Bound states of a waveguide link with two leads

· ↑ · A ·
· B C D E
← F · G ·

A to G are unit squares. Each arrow continues its row or column to infinity. With hard walls, bound the eigenvalues λₙ of −∇² below the continuum.

Bounds are rounded outwards (lower ones down, upper ones up). Gaps and binding energies come from the printed numbers.

The leads are 1 wide, so the continuum's edge is π² = 9.869604. Cutting off the leads and separating these pieces, with Neumann conditions on all sides that aren't entirely wall, can only lower any level that lies below the edge:

piece | size | hard on | levels/π²
A | 1×1 | left, right, top | too high: 1 + (1/2)² = 5/4
B | 1×1 | left | (1/2)² + 0 = 1/4; too high: (1/2)² + 1 = 5/4
C | 1×1 | bottom, top | too high: 0 + 1 = 1
D | 1×1 | no side | 0 + 0 = 0; too high: 0 + 1 = 1
E | 1×1 | right, bottom, top | too high: (1/2)² + 1 = 5/4
F | 1×1 | right, bottom | (1/2)² + (1/2)² = 1/2; too high: (1/2)² + (3/2)² = 5/2
G | 1×1 | left, right, bottom | too high: 1 + (1/2)² = 5/4

With three values below 1, at most three levels lie there. Hard walls around BCDE give 17/16, too high to show binding.

Cut each lead off. A hard wall at the cut raises the levels. A Robin wall with the coefficient κ = √(t − ε), where t is that lead's threshold, can only lower any level that lies below the energy ε. With ε at the edge, finite elements (Lehmann–Goerisch from below, Ritz from above) bracket the count:

lead kept, in widths | Robin levels ≥ | hard levels ≤ | count | time
0 | 6.365, 6.803, 9.767, 13.38 | 6.594, 9.561, 13.28 | 2 to 3 | 0.4 s
1/2 | 6.560, 7.509, 9.930 | 6.575, 8.015, 11.78 | 2 | 0.4 s
3/2 | 6.567, 7.711, 9.900 | 6.569, 7.739, 10.48 | 2 | 0.3 s

Putting ε at each level gives the lower bounds below, and trial tails that decay at the rate κ give the upper ones. Binding is the edge minus the upper bound.

n | κ | lower | upper | binding/edge | gap/binding
1 | 1.816 | 6.56826 | 6.56858 | 33.4% | 0.0097%
2 | 1.464 | 7.72509 | 7.72525 | 21.7% | 0.0075%

So exactly two levels lie below the edge. The maps give the trial probabilities in percent (uncertified), with the sign of ψ, or ± where both signs matter.

n = 1, with under 1% in the leads:
 ·  ·  7  ·
 2 10 66  7
 1  ·  7  ·

n = 2, with 12% in the leads (rounding makes the sum 99%):
  ·   ·  <1   ·
+53  +9  −4  −1
+20   ·  <1   ·